A wire network of eight cells at flux 1/5 per square

· · 1 1 ·
2 3 4 1 ·
5 6 6 7 8

Equal digits mark the unit squares of one cell, and thin wires follow the cells' outlines. With f = 1/5 flux quanta per square, bound the lowest eigenvalue λ of (−i d/ds − a)², where a is the vector potential along a wire and junctions are Kirchhoff. In a superconductor, λ sets the Little–Parks shift of Tc.

Bounds are rounded outwards (lower ones down, upper ones up). Percentages come from the printed bounds.

From the picture's lower left corner, the junctions are at A(1, 2), B(2, 2), C(0, 1), D(1, 1), E(2, 1), F(3, 1), G(4, 1), H(1, 0), I(3, 0), J(4, 0). A ring of length P whose flux is δ from an integer costs at least (2πδ/P)². Share out each wire's kinetic energy among rings:

cells enclosed | wires | P | flux | level | share | share×level ≥
1 | BF BG FG | 8 | 3/5 | π²/100 | 3/5 | 0.0592
8 | GJ GJ′ | 4 | 1/5 | π²/100 | 1/2 | 0.0493
2, 3 | AB AC BE CD DE | 6 | 2/5 | 4π²/225 | 3/10 | 0.0526
2, 5 | AC AD CH DH | 6 | 2/5 | 4π²/225 | 3/10 | 0.0526
3, 4 | AB AD BF DE EF | 6 | 2/5 | 4π²/225 | 1/10 | 0.0175
3, 6 | AB AD BE DH EF FI HI | 8 | 3/5 | π²/100 | 1/5 | 0.0197
5, 6 | CD CH DE EF FI HI | 8 | 3/5 | π²/100 | 3/10 | 0.0296
6, 7 | DE DH EF FG GJ HI IJ | 8 | 3/5 | π²/100 | 1/10 | 0.0098
7, 8 | FG FI GJ′ IJ | 6 | 2/5 | 4π²/225 | 3/10 | 0.0526
1, 4, 6, 7 | BE BG DE DH GJ HI IJ | 12 | 7/5 | π²/225 | 1/5 | 0.0087
1, 3, 4, 6, 7 | AB AD BG DH GJ HI IJ | 12 | 8/5 | π²/225 | 1/5 | 0.0087

No wire's shares may exceed 1 in all, and each wire collects share×level from every ring through it. The phase θ is for later.

wire | cells beside it | ℓ | θ = 2πf∫x dy | share used | cost per probability
AB | 3 | 1 | 0 | 4/5 | 0.0526 + 0.0175 + 0.0197 + 0.0087 = 0.0985
AC | 2 | 2 | 0 | 3/5 | 0.0526 + 0.0526 = 0.1052
AD | 2, 3 | 1 | −2π/5 | 4/5 | 0.0526 + 0.0175 + 0.0197 + 0.0087 = 0.0985
BE | 3, 4 | 1 | −4π/5 | 7/10 | 0.0526 + 0.0197 + 0.0087 = 0.0810
BF | 1, 4 | 2 | −6π/5 | 7/10 | 0.0592 + 0.0175 = 0.0767
BG | 1 | 5 | −12π/5 | 1 | 0.0592 + 0.0087 + 0.0087 = 0.0766
CD | 2, 5 | 1 | 0 | 3/5 | 0.0526 + 0.0296 = 0.0822
CH | 5 | 2 | 0 | 3/5 | 0.0526 + 0.0296 = 0.0822
DE | 3, 6 | 1 | 0 | 1 | 0.0526 + 0.0175 + 0.0296 + 0.0098 + 0.0087 = 0.1182
DH | 5, 6 | 1 | −2π/5 | 1 | 0.0526 + 0.0197 + 0.0098 + 0.0087 + 0.0087 = 0.0995
EF | 4, 6 | 1 | 0 | 7/10 | 0.0175 + 0.0197 + 0.0296 + 0.0098 = 0.0766
FG | 1, 7 | 1 | 0 | 1 | 0.0592 + 0.0098 + 0.0526 = 0.1216
FI | 6, 7 | 1 | −6π/5 | 4/5 | 0.0197 + 0.0296 + 0.0526 = 0.1019
GJ | 7, 8 | 1 | −8π/5 | 1 | 0.0493 + 0.0098 + 0.0087 + 0.0087 = 0.0765
GJ′ | 8 | 3 | −2π | 4/5 | 0.0493 + 0.0526 = 0.1019
HI | 6 | 2 | 0 | 1 | 0.0197 + 0.0296 + 0.0098 + 0.0087 + 0.0087 = 0.0765
IJ | 7 | 1 | 0 | 4/5 | 0.0098 + 0.0526 + 0.0087 + 0.0087 = 0.0798

The cheapest wire bounds the whole, so λ ≥ 0.0765, set by GJ and HI. From above, London's trial state has constant modulus. If its phase winds (1, 0, 0, 0, 0, 1, 0, 0) times around the cells, its loop currents 2πj obey Kirchhoff's equations, with lengths as resistances and winding − flux as the source:

8j₁ − 2j₄ − j₇ = 1 − 3/5
4j₂ − j₃ − j₅ = −1/5
−j₂ + 4j₃ − j₄ − j₆ = −1/5
−2j₁ − j₃ + 4j₄ − j₆ = −1/5
−j₂ + 4j₅ − j₆ = −1/5
−j₃ − j₄ − j₅ + 6j₆ − j₇ = 1 − 2/5
−j₁ − j₆ + 4j₇ − j₈ = −1/5
−j₇ + 4j₈ = −1/5

Thus j ≈ (0.03835, −0.07760, −0.05868, −0.02782, −0.05173, 0.07070, −0.03759, −0.05940), and Σj×(right side) ≈ 0.12032. Times 4π², over the total length 27, this gives λ ≤ 0.1760. The windings (1, 0, 0, 0, 0, 0, 0, 0) give the next-lowest value, 0.2884.

Solving on each wire gives an exact count. The levels below k² number Σ⌊kℓ/π⌋ plus the negative pivots of the Hermitian matrix with diagonal Σ cot kℓ and off-diagonals −Σexp(iθ)/sin kℓ.

Here every kℓ is below π, so only the pivots count.

k | pivots, A to J | count
0.3847 | 5.97, 4.42, 4.10, 6.15, 4.44, 5.99, 3.53, 2.16, 3.90, 0.0041 | 0
0.3848 | 5.97, 4.41, 4.09, 6.15, 4.44, 5.98, 3.53, 2.15, 3.90, −9.3×10⁻⁵ | 1

The count gives 0.147994 ≤ λ ≤ 0.148072. The rings reach 52% of that upper bound, and London's exceeds it by 19%.

The three methods at this and other fields:

flux f | rings' bound, best shares | λ | London's bound | windings
1/20 | 0.0180 | 0.0303 to 0.0304 | 0.0309 | (0, 0, 0, 0, 0, 0, 0, 0)
1/10 | 0.0505 | 0.110 to 0.111 | 0.124 | (0, 0, 0, 0, 0, 0, 0, 0)
1/5 | 0.0789 | 0.147994 to 0.148072 | 0.176 | (1, 0, 0, 0, 0, 1, 0, 0)
3/10 | 0.0901 | 0.188 to 0.189 | 0.316 | (1, 0, 0, 0, 0, 1, 0, 0)
2/5 | 0.0826 | 0.230 to 0.231 | 0.450 | (1, 1, 0, 0, 0, 1, 1, 0)
1/2 | 0.137 | 0.238 to 0.239 | 0.424 | (2, 0, 1, 0, 1, 1, 0, 1)